Energy bounds for the spin-½ XX chain with bonds from the substitution A → AABB, B → AA

An infinite chain has spins Sₙ of length ½ (ħ = 1). A bond of type A adds SˣₙSˣₙ₊₁ + SʸₙSʸₙ₊₁ to H, and one of type B adds 0.25 (SˣₙSˣₙ₊₁ + SʸₙSʸₙ₊₁). The letters are those of the infinite word that A → AABB, B → AA generates. Bound the ground-state energy per site, e.

Bounds are rounded outwards (lower ones down, upper ones up). Gaps come from the printed bounds.

The word begins AABBAABBAAAAAABBAABBAAAA. The letter counts transform by [[2, 2], [2, 0]], with leading eigenvalue 1 + √5, so A and B have frequencies (−1 + √5)/2 and (3 − √5)/2. Counting longer words in the substituted ones gives theirs likewise. Share each term equally among the windows of three spins that hold it. H is the sum of the windows' operators, so e is at least the mean of their lowest levels.

bonds | frequency | operator | lowest level
AA | (−5 + 3√5)/4 | 0.5 (Sˣ₁Sˣ₂ + Sʸ₁Sʸ₂) + 0.5 (Sˣ₂Sˣ₃ + Sʸ₂Sʸ₃) | −√2/4 ≈ −0.35355
AB | (3 − √5)/4 | 0.5 (Sˣ₁Sˣ₂ + Sʸ₁Sʸ₂) + 0.125 (Sˣ₂Sˣ₃ + Sʸ₂Sʸ₃) | −√17/16 ≈ −0.25769
BA | (3 − √5)/4 | 0.125 (Sˣ₁Sˣ₂ + Sʸ₁Sʸ₂) + 0.5 (Sˣ₂Sˣ₃ + Sʸ₂Sʸ₃) | −√17/16 ≈ −0.25769
BB | (3 − √5)/4 | 0.125 (Sˣ₁Sˣ₂ + Sʸ₁Sʸ₂) + 0.125 (Sˣ₂Sˣ₃ + Sʸ₂Sʸ₃) | −√2/16 ≈ −0.08839

So e ≥ −0.2663.

On four spins equal shares give −0.2711. Shares may depend on the word, if they still add up along the chain. These optimized and rounded ones do better:

bonds | frequency | operator | lowest level
AAA | −2 + √5 | 0.3 (Sˣ₁Sˣ₂ + Sʸ₁Sʸ₂) + 0.4 (Sˣ₂Sˣ₃ + Sʸ₂Sʸ₃) + 0.3 (Sˣ₃Sˣ₄ + Sʸ₃Sʸ₄) | −√13/10 ≈ −0.3606
AAB | (3 − √5)/4 | 0.3 (Sˣ₁Sˣ₂ + Sʸ₁Sʸ₂) + 0.45 (Sˣ₂Sˣ₃ + Sʸ₂Sʸ₃) + 0.05 (Sˣ₃Sˣ₄ + Sʸ₃Sʸ₄) | −√130/40 ≈ −0.2850
ABB | (3 − √5)/4 | 0.25 (Sˣ₁Sˣ₂ + Sʸ₁Sʸ₂) + 0.2 (Sˣ₂Sˣ₃ + Sʸ₂Sʸ₃) | −√41/40 ≈ −0.1601
BAA | (3 − √5)/4 | 0.05 (Sˣ₁Sˣ₂ + Sʸ₁Sʸ₂) + 0.45 (Sˣ₂Sˣ₃ + Sʸ₂Sʸ₃) + 0.3 (Sˣ₃Sˣ₄ + Sʸ₃Sʸ₄) | −√130/40 ≈ −0.2850
BBA | (3 − √5)/4 | 0.2 (Sˣ₂Sˣ₃ + Sʸ₂Sʸ₃) + 0.25 (Sˣ₃Sˣ₄ + Sʸ₃Sʸ₄) | −√41/40 ≈ −0.1601

So e ≥ −0.2552.

On five spins equal shares give −0.2537. These optimized and rounded ones do better:

bonds | frequency | operator | lowest level
AAAA | (−6 + 3√5)/4 | 0.25 (Sˣ₁Sˣ₂ + Sʸ₁Sʸ₂) + 0.25 (Sˣ₂Sˣ₃ + Sʸ₂Sʸ₃) + 0.25 (Sˣ₃Sˣ₄ + Sʸ₃Sʸ₄) + 0.25 (Sˣ₄Sˣ₅ + Sʸ₄Sʸ₅) | −(1 + √3)/8 ≈ −0.3415
AAAB | (−2 + √5)/4 | 0.25 (Sˣ₁Sˣ₂ + Sʸ₁Sʸ₂) + 0.5 (Sˣ₂Sˣ₃ + Sʸ₂Sʸ₃) + 0.75 (Sˣ₃Sˣ₄ + Sʸ₃Sʸ₄) + 0.25 (Sˣ₄Sˣ₅ + Sʸ₄Sʸ₅) | −(1 + √14)/8 ≈ −0.5927
AABB | (3 − √5)/4 | 0 | 0
ABBA | (3 − √5)/4 | 0 | 0
BAAA | (−2 + √5)/4 | 0.25 (Sˣ₁Sˣ₂ + Sʸ₁Sʸ₂) + 0.75 (Sˣ₂Sˣ₃ + Sʸ₂Sʸ₃) + 0.5 (Sˣ₃Sˣ₄ + Sʸ₃Sʸ₄) + 0.25 (Sˣ₄Sˣ₅ + Sʸ₄Sʸ₅) | −(1 + √14)/8 ≈ −0.5927
BAAB | (5 − 2√5)/4 | 0.25 (Sˣ₁Sˣ₂ + Sʸ₁Sʸ₂) + Sˣ₂Sˣ₃ + Sʸ₂Sʸ₃ + Sˣ₃Sˣ₄ + Sʸ₃Sʸ₄ + 0.25 (Sˣ₄Sˣ₅ + Sʸ₄Sʸ₅) | −(1 + √33)/8 ≈ −0.8431
BBAA | (3 − √5)/4 | 0 | 0

So e ≥ −0.2417.

From above, cut the chain into blocks in symmetrized ground states, so that cut bonds average to zero. For example, open blocks have ground energies −0.500 for A, −0.125 for B, −1.118 for AAA, −0.800 for AAB and −0.637 for ABB. Optimized cuts give e ≤ −0.178 for blocks of up to 2 spins, −0.218 for 4, −0.221 for 6, −0.2297 for 8, −0.2297 for 10, −0.2315 for 12 and −0.2315 for 14. With up to six, the main blocks are AAAAB (35.4% of the spins), AABBA (35.4%) and AAB (29.2%). After 6 substitutions A and B become blocks of 1344 and 832 spins that tile the chain with the frequencies of A and B. On them, matrix-product states of bond dimension 16 have energies of at most −314.96 and −194.36, so the mean energy over the mean length gives e ≤ −0.2341.

In the optimized lower bounds below, each window may pass to the next any operator on their common spins, which can beat the shares printed above. A gap is the distance to −0.2341, as a fraction of |e| ≈ 0.2341.

spins | words | equal shares | gap | optimized | gap | time
3 | 4 | −0.2663 | 14% | −0.2663 | 14% | 0.2 s
4 | 5 | −0.2711 | 16% | −0.255 | 8.9% | 0.4 s
5 | 7 | −0.2537 | 8.4% | −0.2405 | 2.7% | 0.8 s
6 | 9 | −0.256 | 9.4% | −0.2402 | 2.6% | 2 s
7 | 11 | −0.249 | 6.4% | −0.2380 | 1.7% | 25 s

Hence −0.2380 ≤ e ≤ −0.2341. The lower bound comes from the optimized windows of seven spins in this table, by a separate certificate that is not printed.